Lehmann's bounds on two ¹A₁g levels of two electrons on charges 1, 1/2, 1/2, 1/2 and 1/2 (centred square, R = 3 bohr)

Two electrons move in the continuum around fixed point charges: X(2), X(3), X(4) and X(5) go round a square, at a distance R from X(1) at its centre, where R = 3. In atomic units Ĥ = h₁ + h₂ + 1/r₁₂, with h = −∇²/2 − 1/r_X(1) − (1/2)/r_X(2) − (1/2)/r_X(3) − (1/2)/r_X(4) − (1/2)/r_X(5). Energies omit the Coulomb energy among the centres, 4·(1/2)/3 + 4·(1/4)/4.243 + 2·(1/4)/6 ≈ 0.986. The point group is D4h, with X(1) at (0, 0, 0) and X(2) at (3.00, 0, 0) and the others placed by symmetry. In the sector ¹A₁g (totally symmetric), the levels are E₀ ≤ E₁ ≤ …, with each multiplet counted once. Enclose the lowest few together.

Energy bounds are rounded outwards (lower ones and ρ down, upper ones up), and certified gaps are rounded up. The height above E₀ and its percentage come from the printed bounds.

The states of h below −0.221 are counted by the eigenvalues above 1 of its Birman–Schwinger kernel. Expanding that in 1425 Sturmians, with a bound on the rest, shows that eigenvalue number 29 is at most 0.975, so there are only 28: 5×a₁g + 5×eu + 3×a₂u + 2×b₁g + 2×b₂g + 2×eg + b₂u + b₁u. Gaussian orbitals |i⟩ approximate those, and a₂u + 2×a₁g + eu + b₁g + b₂g + eg more, marked °, allow for correlation. Bounds on their residuals prove h ≥ Σ eᵢ|i⟩⟨i| − 0.221(1 − P), where P projects on all 37. These are the main ones used below, with their radius about the centre of charge, their mean inverse distance from each kind of centre (which shows where they sit) and their e:

orbital | √⟨r²⟩ | ⟨1/r_X(1)⟩ | ⟨1/r_X(2)⟩ | e
1a₁g | 1.68 | 1.01 | 0.34 | −1.1671
1eu | 3.17 | 0.39 | 0.35 | −0.7383
2a₁g | 3.75 | 0.49 | 0.31 | −0.6331
3a₁g | 4.8 | 0.25 | 0.22 | −0.4118
4a₁g | 7.1 | 0.24 | 0.18 | −0.3331
5a₁g | 8.8 | 0.15 | 0.14 | −0.2435
6a₁g° | 5.0 | 0.90 | 0.29 | −0.1726

Without repulsion a configuration has its bare energy, the sum of its e. A state with an electron outside P is only known to lie above −1.1671 − 0.221 = −1.3881, a ceiling on every bound from these orbitals. Bazley's projection restores part of the repulsion: by Cauchy–Schwarz, 1/r₁₂ is at least the operator that is (Q r₁₂ Q)⁻¹ on a set Q of configurations and 0 elsewhere, so that replacement lowers every level.

Alone in Q, a configuration is lifted by 1/⟨r₁₂⟩, which is less than its true ⟨1/r₁₂⟩, while the others stay at their bare energies. The lowest few are:

sector | configuration | bare | ⟨r₁₂⟩ | bare + 1/⟨r₁₂⟩ | ⟨1/r₁₂⟩
¹A₁g | (1a₁g)² | −1.1671 − 1.1671 = −2.3342 | 2.131 | −1.86 | 0.635
¹A₁g | 1a₁g 2a₁g | −1.1671 − 0.6331 = −1.8002 | 3.697 | −1.53 | 0.417
¹A₁g | 1a₁g 3a₁g | −1.1671 − 0.4118 = −1.5789 | 4.753 | −1.37 | 0.252
¹A₁g | 1a₁g 4a₁g | −1.1671 − 0.3331 = −1.5002 | 6.821 | −1.35 | 0.211
¹A₁g | (1eu)² | −0.7383 − 0.7383 = −1.4766 | 4.005 | −1.23 | 0.363
¹A₁g | 1a₁g 5a₁g | −1.1671 − 0.2435 = −1.4106 | 8.458 | −1.29 | 0.151
¹A₁g | 1a₁g 6a₁g° | −1.1671 − 0.1726 = −1.3397 | 4.253 | −1.10 | 0.503

That projection supplies a ρ ≤ Eₙ. Take the lowest n Ritz functions ψ of K correlated Gaussians, with upper bounds λ and residuals r = (Ĥ − λ)ψ. If their matrix of (Ĥ − x)(Ĥ − ρ) has k negative eigenvalues, then at least k levels lie between x and ρ, so Eₙ₋ₖ > x. That is Lehmann's bound. Even with half its kinetic energy, h is certified to stay above −1.79. So with T the electrons' kinetic energy and any s > 0, Ĥ + c ≥ (T + s)/2 for c = 3.58 + s/2. Dividing the product by Ĥ + c gives a weighted bound, in which (ρ + c)μ takes the place of ‖r‖² when x is near λ, for a certified μ ≥ 2⟨r|(T + s)⁻¹|r⟩. For comparison, "one by one" estimates the gap from applying that to single functions from the top down, each taking as its ρ the better of the result for the level above and Bazley's bound on it.

¹A₁g has 7·8/2 (a₁g⊗a₁g) + 6·7/2 (eu⊗eu) + 4·5/2 (a₂u⊗a₂u) + 3·4/2 (b₁g⊗b₁g) + 3·4/2 (b₂g⊗b₂g) + 3·4/2 (eg⊗eg) + 1·2/2 (b₂u⊗b₂u) + 1·2/2 (b₁u⊗b₁u) = 79 configurations. With Q made from the lowest orbitals:

orbitals | size of Q | E₀ ≥ | E₁ ≥ | E₂ ≥
1 | 1 | −1.8650 | −1.8002 | −1.5789
3 | 2 | −1.8599 | −1.8002 | −1.5789
4 | 4 | −1.8538 | −1.5789 | −1.5002
5 | 5 | −1.8522 | −1.5789 | −1.5002
7 | 7 | −1.8519 | −1.5789 | −1.5002
12 | 13 | −1.8500 | −1.5002 | −1.4732
17 | 24 | −1.8478 | −1.4756 | −1.4106
28 | 47 | −1.8470 | −1.4750 | ceiling
32 | 63 | −1.8383 | −1.4663 | ceiling
37 | 79 | −1.8363 | −1.4654 | ceiling

Take n = 2, ρ = −1.389, s = 1 and c = 4.08. In brackets is each Ritz value's gap to its weighted lower bound, with both rounded outwards:

K | λ₀ | λ₁ | seconds
4 | −1.786 (1.325) | −1.416 (0.714) | 0.4
8 | −1.812 (0.356) | −1.437 (0.477) | 1.0
16 | −1.819 (0.025) | −1.446 (0.257) | 2.3
32 | −1.8207 (0.0045) | −1.449 (0.052) | 6.9
64 | −1.82104 (0.00078) | −1.4502 (0.0069) | 22
128 | −1.821089 (0.000074) | −1.45035 (0.00085) | 85

At K = 128, the certified gaps compare with the estimates from the matrix's diagonal alone:

level | ‖r‖²/(ρ − λ) | unweighted gap | μ(ρ + c)/(ρ − λ) | weighted gap | one by one
E₀ | 0.0150/0.432089 ≈ 0.035 | 0.038 | 1.18×10⁻⁵·2.691/0.432089 ≈ 7.3×10⁻⁵ | 0.000074 | 8.4×10⁻⁵
E₁ | 0.0142/0.06135 ≈ 0.23 | 0.23 | 1.91×10⁻⁵·2.691/0.06135 ≈ 0.00084 | 0.00085 | 0.00084

level | leading configurations (uncertified) | best enclosure | height above E₀
E₀ | (1a₁g)² 83%, 1a₁g 2a₁g 14% | [−1.821163, −1.821089] | —
E₁ | 1a₁g 2a₁g 54%, 1a₁g 4a₁g 34% | [−1.45120, −1.45035] | [0.369889, 0.370813] (±0.12%)